A moment bootstrap for the t–J model on the honeycomb bilayer at n = 1/2

Spin-½ electrons move on an infinite two-dimensional lattice with sites A, B, C and D in each cell, and the operators c are projected so that no site is doubly occupied. Each cell's bonds, with the far end's cell offset in brackets, are of two types:
  α: A–B, C–D, B–A(1,0), D–C(1,0), B–A(0,1), D–C(0,1), with t = 1, J = 0.4
  β (between the layers): A–C, B–D, with t = 0.7, J = 0.2
Each site has four bonds.

  H = Σ_bonds [−t T_ij + J(S_i·S_j − (1/4) n_i n_j)],

with T_ij = Σ_σ (c†_iσ c_jσ + h.c.), n_i = n_i↑ + n_i↓ and S_i the spin at i. There are n = 1/2 electrons per site, or 2 per cell, and e is the ground-state energy per site. Which families of operators raise the lower bound on e most?

Bounds on e are rounded outwards (lower ones down, upper ones up), and a tiny safety margin can shift even round values. Gaps and percentages come from the rounded bounds.

For any operators O_a, the matrix ⟨O_a† O_b⟩ is positive semidefinite. The expectation values (moments) of a ground state averaged over the symmetries of H obey this. So the least energy of all symmetric moments that do, and that have the given density, is a lower bound, which a sum of squares certifies. Sites are named by position, so B10 is site B of cell (1,0). The equation of motion
  [c↑(A11), H] = −[c↑(B01) + c↑(B10) + c↑(B11)] − 0.7 c↑(C11) − 0.1 [n(B01) + n(B10) + n(B11)] c↑(A11) + 0.2([S(B01) + S(B10) + S(B11)]·σ c(A11))↑ + 0.5 n(A11) [c↑(B01) + c↑(B10) + c↑(B11)] − (S(A11)·σ [c(B01) + c(B10) + c(B11)])↑ − 0.05 n(C11) c↑(A11) + 0.1(S(C11)·σ c(A11))↑ + 0.35 n(A11) c↑(C11) − 0.7(S(A11)·σ c(C11))↑
suggests which O to try, with σ the Pauli matrices.

Positive density matrices on single bonds, kept throughout, give e ≥ −1.8501. At that optimum the amplitudes g = ⟨c†_i↑ c_j↑⟩ around a site have Σg² = 4 × 0.250² ≈ 0.250, above Pauli's limit ⟨n↑⟩(1 − ⟨n↑⟩) = 0.250 × 0.750 ≈ 0.188. Operators are taken from windows: those of radius 0 to 3, counted in bonds, around the sites A00 B00 C00 D00 A01 hold 5, 14, 31 and 52 sites. Taking as O every c_i and c†_i in the largest window gives −1.2307. That optimum has Σg² = 3 × 0.156² + 0.108² ≈ 0.085. The site is empty, spin up or spin down with probabilities 0.500, 0.250 and 0.250, and Cauchy–Schwarz limits Σg² to 0.500 × 0.250 ≈ 0.125. With windows of radius 0, 1, 2 and 3 this bound is −1.5676, −1.2740, −1.2438 and −1.2307.

Upper bounds come from trial states. Uncorrelated sites, filled at random, have energy −0.04375. A Fermi sea with one fixed spin direction on each site (hardly any net spin) gives e ≤ −0.7997. Separate strips holding 7/8 of the bonds, in matrix-product states of bond dimension 120, give e ≤ −0.8253. A gap is the distance from a lower bound to −0.8253, relative to the energy −0.04375 + 0.8253 ≈ 0.7816 gained over the uncorrelated sites.

Each round now tries every remaining family and keeps the best. One-site operators fill the window of radius 2, and the others that of radius 1, which has 18 bonds. Here a pair i, j is a bond; a triple i, j, k is any three connected sites; l is two bonds from i; ñ_i = n_i − 2/3. Adjoints and all spin components are included. The 4-site ρ is the density matrix of the sites A00 B00 C00 D00. Trials above a size limit were skipped. Each entry is the rise of the rounded lower bound, in percent of the distance 0.4054 from −1.2307 to the upper bound, and 0 stands for anything under 0.05.
family | new moments at first | round 1 | round 2 | round 3
{n_i, S_i, c†_i c_j} | 194 | 15.4 | 0.1 | 0.5
c_i c_j | 48 | 0 | 0 | 0
ñ_i c_j | 153 | 19.7 | 0.5 | 1.4
S_i c_j | 221 | 57.8 | kept | kept
S_i S_j | 67 | 0 | 0 | 0
ñ_i ñ_j | 25 | 0 | 0 | 0
ñ_i ñ_j c_k | 1101 | 0.9 | not tried | not tried
S_i c_l | 524 | 1.7 | 1.6 | kept
4-site ρ | 37 | 7.5 | 0.1 | 0.1
Once S_i c_l is in, the gain from ñ_i c_j grows from 0.5% to 1.4%. Most of what ñ_i c_j offered in round 1 is also supplied by S_i c_j. Most of what {n_i, S_i, c†_i c_j} offered in round 1 is also supplied by S_i c_j.

In the ladder each row adds to those above it. The last columns are some uncertified means at one optimum. Sums and limits use their unrounded values.
added | moments | largest matrix | seconds for this solve alone | lower bound | gap | T_ij on α | S_i·S_j on α | n_i n_j on α | T_ij on β | S_i·S_j on β | Σg² | its Cauchy–Schwarz limit
bonds only | 7 | 2 | <0.1 | −1.8501 | 131% | 1.000 | 0.000 | 0.000 | 1.000 | 0.000 | 0.250 | 0.125
c_i | 42 | 52 | <0.1 | −1.2307 | 52% | 0.626 | −0.140 | 0.187 | 0.433 | −0.213 | 0.085 | 0.125
S_i c_j | 263 | 88 | 0.3 | −0.9963 | 22% | 0.535 | −0.042 | 0.187 | 0.361 | −0.068 | 0.062 | 0.125
S_i c_l | 1125 | 144 | 4 | −0.9897 | 21% | 0.532 | −0.043 | 0.193 | 0.358 | −0.054 | 0.061 | 0.125
ñ_i c_j | 1558 | 180 | 8 | −0.9840 | 20% | 0.526 | −0.046 | 0.187 | 0.367 | −0.058 | 0.060 | 0.125

From the bound −0.9840 after round 3, leaving out c_i costs 0.2502; S_i c_j costs 0.1644; S_i c_l costs 0.0102; ñ_i c_j costs 0.0057.

The gap 0.1587 of the best bound splits among the terms of H by the difference of their uncertified means:
term | coefficient per site | mean in the bound | in the best trial state | part of the gap
T_ij on α bonds | −1.5 | 0.52563 | 0.40397 | 0.1825
S_i·S_j on α bonds | 0.6 | −0.04591 | −0.02069 | 0.0151
n_i n_j on α bonds | −0.15 | 0.18748 | 0.20602 | −0.0028
T_ij on β bonds | −0.35 | 0.36713 | 0.45677 | −0.0314
S_i·S_j on β bonds | 0.1 | −0.05776 | −0.10822 | −0.0050
n_i n_j on β bonds | −0.025 | 0.22363 | 0.21430 | 0.0002
These approximate parts add up to 0.1586.

Result: −0.9840 ≤ e ≤ −0.8253, a gap of 20%. The best mean-field energy found, −0.7997, is too high by 0.0256 to 0.1843.